Be³⁺, 1.5 bohr off the centre of a cavity of radius 2, m = 2: a moment bootstrap for the energy, and which identities to add

An electron moves at distance a from a nucleus A of charge 4, fixed on the z axis at z = −0.75. Its distance from the point B on that axis at z = 0.75 is b, and a hard wall confines it to b ≤ 2. E is the lowest level with angular momentum 2 about the z axis. In atomic units
  H = −∇²/2 + V, with V = −4/a.
A large variational calculation gives E ≈ 1.80536 (computed). The task is to prove a lower bound without a basis set.

The configurations are |a − b| ≤ 1.5 ≤ a + b with b ≤ 2. Let c = (a² + b² − 2.25)/(2ab), the cosine of the angle between the directions to A and B. The lowest state is unique and has no nodes beyond those that its symmetry forces, so it is χ times a function of a and b, where χ = (x + iy)². As ∇²χ = 0, ∇²(χf) = χΔf, where Δf = ∇²f + 2∇χ·∇f/χ. Then
  |∇a|² = 1, |∇b|² = 1, ∇a·∇b = c, Δa = 6/a, Δb = 6/b.

Let ψ be the lowest state, ⟨X⟩ the mean of X with weight |ψ|², and g = ∇ ln(ψ/χ). For any function f, ⟨f(H − E)⟩ = 0, which after integrating by parts reads
  ⟨f|g|²/2 + f(V − E) − Δf/4⟩ = 0.
For any vector field Y, integrating by parts gives
  ⟨Y·g + div Y/2⟩ = 0,
where div includes the weight |χ|², so that div(h∇v) = ∇h·∇v + hΔv. Here Y and ∇f must stay bounded near the charges, have no jumps, and grow at most like a power, so that no boundary term is left. The bootstrap keeps a few of these identities, forgets that they come from a wave function, and allows any probability distribution of the configuration and of g that satisfies them. The bound is the lowest energy of any allowed distribution. An identity that this distribution already satisfies can't improve it alone. One that it violates may not either, if other distributions tie with it. To prove a bound, add the identities with multipliers, so that f and Y become sums. Completing the square in g gives
  ⟨f(V − E) − Δf/4 + div Y/2 − |Y|²/(2f)⟩ ≤ 0, provided that f ≥ 0.
So if the function in these brackets is nowhere negative with E₀ in place of E, then (E − E₀)⟨f⟩ ≥ 0, and E ≥ E₀. “Proved” means that this was verified rigorously for all configurations by Bernstein subdivision. Proved bounds are rounded down, and the gaps and their percentages come from the bounds and E as printed. Limits are for ε → 0⁺, and a vanishing probability can still add to a mean that is large there. The distributions are rounded, so they meet even the kept identities only to within about 3% of their terms.

Each round scans a list of 28 simple identities for single additions, taking each f with its matching Y. It also looks for groups, by adding all the identities up to some degree and, if they gain, dropping the least useful in turn. It sets aside additions that gain too little, are numerically doubtful, or would bring more than 6 new identities or 17 in all. Of the rest it keeps the one with the largest estimate of ln(old gap/new gap)/(n + 1), even if another has a better bound. Here n is the number of identities added, and the gap is to the computed E. Any other additions shown are picked afterwards, and only if their bounds are worse and don't nearly tie. The tests on the distributions also come afterwards, and play no part in the choice.

Start with (1), (2) and (3):
  (1) f = 1: ⟨|g|²⟩/2 − 4⟨1/a⟩ − E = 0.
  (2) Y = ∇a: ⟨∇a·g⟩ + 3⟨1/a⟩ = 0.
  (3) Y = ∇b: ⟨∇b·g⟩ + 3⟨1/b⟩ = 0.
With f = 1 and Y = 1.4∇a + 0.2∇b, E ≥ −1 is proved, which leaves a gap of 2.8 to the computed E.

Round 1. Some of the candidate identities:
  (4) f = b: ⟨b|g|²⟩/2 − 3⟨1/b⟩/2 − 4⟨b/a⟩ − E⟨b⟩ = 0.
  (5) Y = a∇a: ⟨a∇a·g⟩ + 7/2 = 0.
  (6) Y = b∇a: ⟨b∇a·g⟩ + 3⟨b/a⟩ + ⟨c⟩/2 = 0.
  (7) Y = b∇b: ⟨b∇b·g⟩ + 7/2 = 0.
  (8) Y = a∇b: ⟨a∇b·g⟩ + 3⟨a/b⟩ + ⟨c⟩/2 = 0.
Adding identities to those kept so far would give (computed):
  (4), (5) and (6): E ≥ 0.40
  (7): E ≥ −0.80
  (6): no gain (meaning under about 1% of what is left to gain)
  (8): E ≥ −0.84
Keep (4), (5) and (6). Leaving one of them out would give, for example (computed):
  (4) and (5) alone: E ≥ −0.12
  (4) and (6) alone: E ≥ −0.08
With f = 1 − 0.46b and Y = (0.98 − 0.08a − 0.36b)∇a + 0.15∇b, E ≥ 0.37 is proved, which leaves a gap of 1.4.
The allowed distribution with the lowest energy is about this one (computed), which no wave function has:
  probability 0.501 at a = 2.83, b = 1.33 (on the axis, on the side of B), with g = −0.708∇a − 0.386∇b
  probability 0.44 at a = 1.36, b = 2 (at the wall, on the side of A), with g = −1.89∇a − 1.88∇b
  probability 0.059 at a = 0.35, b = 1.15 (between A and B), with g = −1.14∇a − 0.32∇b

Round 2. Some of the candidate identities, tested on this distribution with E = 0.37:
  (9) Y = ab∇b: ⟨ab∇b·g⟩ + 7⟨a⟩/2 + ⟨bc⟩/2 = 0.
    Here the left side is −5.79 + 7.13 + 0.59 ≈ 1.93.
  (7) as above.
    Here the left side is −3.43 + 3.50 ≈ 0.07.
  (10) f = a²: ⟨a²|g|²⟩/2 − 7/2 − 4⟨a⟩ − E⟨a²⟩ = 0.
    Here the left side is 7.21 − 3.50 − 8.15 − 1.79 ≈ −6.23.
  (11) Y = a²∇a: ⟨a²∇a·g⟩ + 4⟨a⟩ = 0.
    Here the left side is −6.95 + 8.15 ≈ 1.20.
  (12) Y = a²∇b: ⟨a²∇b·g⟩ + 3⟨a²/b⟩ + ⟨ac⟩ = 0.
    Here the left side is −6.9 + 10.3 + 1.8 ≈ 5.2.
  (8) as above.
    Here the left side is −3.41 + 4.15 + 0.37 ≈ 1.11.
  (13) f = b²: ⟨b²|g|²⟩/2 − 7/2 − 4⟨b²/a⟩ − E⟨b²⟩ = 0.
    Here the left side is 10.9 − 3.5 − 7.3 − 1.0 ≈ −0.9.
  (14) Y = b²∇a: ⟨b²∇a·g⟩ + 3⟨b²/a⟩ + ⟨bc⟩ = 0.
    Here the left side is −6.55 + 5.49 + 1.18 ≈ 0.12.
  (15) Y = b²∇b: ⟨b²∇b·g⟩ + 4⟨b⟩ = 0.
    Here the left side is −6.42 + 6.46 ≈ 0.04.
  (16) f = ab: ⟨ab|g|²⟩/2 − 3⟨a/b⟩/2 − 3⟨b/a⟩/2 − 4⟨b⟩ − ⟨c⟩/2 − E⟨ab⟩ = 0.
    Here the left side is 8.20 − 2.07 − 1.61 − 6.46 − 0.37 − 1.15 ≈ −3.46.
  (17) Y = ab∇a: ⟨ab∇a·g⟩ + 7⟨b⟩/2 + ⟨ac⟩/2 = 0.
    Here the left side is −5.83 + 5.65 + 0.90 ≈ 0.72.
Adding identities to those kept so far would give (computed):
  (9): E ≥ 0.52
  (7): no gain
  (10), (11) and (12): E ≥ 0.57
  (8), (13), (14) and (15): E ≥ 0.84
  (9), (16) and (17): E ≥ 0.57
Keep (8), (13), (14) and (15). Leaving one of them out would give, for example (computed):
  (8), (13) and (14) alone: E ≥ 0.75
  (8), (13) and (15) alone: E ≥ 0.70
With f = 1 + 34.6b − 17b² and Y = (−4.3 − 4a + 47b − 20b²)∇a + (17 + 2a − 3b²)∇b, E ≥ 0.81 is proved, which leaves a gap of 1.0.
The allowed distribution with the lowest energy is about this one (computed), which no wave function has:
  probability 0.757 at a = 1.81, b = 1.38 (on the side of B), with g = −0.93∇a − 0.91∇b
  probability 0.19 at a = 2.3, b = 2 (at the wall, on the side of B), with g = −0.23∇a − 4.36∇b
  probability 0.029 at a = 0.4, b = 1.1 (between A and B), with g = −1.17∇a − 0.766∇b
  probability 0.024 at a = 0.5, b = 2 (at the wall, on the axis, on the side of A), with g = −3.5∇a − 2.73∇b

Round 3. Some of the candidate identities, tested on this distribution with E = 0.81:
  (18) f = b³: ⟨b³|g|²⟩/2 − 6⟨b⟩ − 4⟨b³/a⟩ − E⟨b³⟩ = 0.
    Here the left side is 22.1 − 9.0 − 9.0 − 3.0 ≈ 1.1.
  (19) Y = b³∇a: ⟨b³∇a·g⟩ + 3⟨b³/a⟩ + 3⟨b²c⟩/2 = 0.
    Here the left side is −9.54 + 6.72 + 2.23 ≈ −0.59.
  (20) Y = b³∇b: ⟨b³∇b·g⟩ + 9⟨b²⟩/2 = 0.
    Here the left side is −11.0 + 10.5 ≈ −0.5.
  (21) Y = ab²∇b: ⟨ab²∇b·g⟩ + 4⟨ab⟩ + ⟨b²c⟩/2 = 0.
    Here the left side is −12.0 + 11.2 + 0.7 ≈ −0.1.
  (22) f = a: ⟨a|g|²⟩/2 − 3⟨1/a⟩/2 − 4 − E⟨a⟩ = 0.
    Here the left side is 6.57 − 0.93 − 4.00 − 1.48 ≈ 0.16.
  (23) Y = a³∇b: ⟨a³∇b·g⟩ + 3⟨a³/b⟩ + 3⟨a²c⟩/2 = 0.
    Here the left side is −17.0 + 13.2 + 3.3 ≈ −0.5.
  (9) as above.
    Here the left side is −6.86 + 6.41 + 0.46 ≈ 0.01.
Adding identities to those kept so far would give (computed):
  (18), (19) and (20): E ≥ 1.16
  (21): no gain
  (22): no gain
  (23): no gain
  (9): E ≥ 0.85
Keep (18), (19) and (20). Leaving one of them out would give, for example (computed):
  (18) and (20) alone: E ≥ 0.99
With f = 1 − 2.143b + 1.93b² − 0.55b³ and Y = (1.413 − 0.07a − 3.02b + 2.6b² − 0.7b³)∇a + (−0.293 + 0.04a + 0.9b² − 0.4b³)∇b, E ≥ 1.13 is proved, which leaves a gap of 0.68.
One more round was tried, but did not end in a better proved bound.

With 13 identities, the gap is 24% of the first one.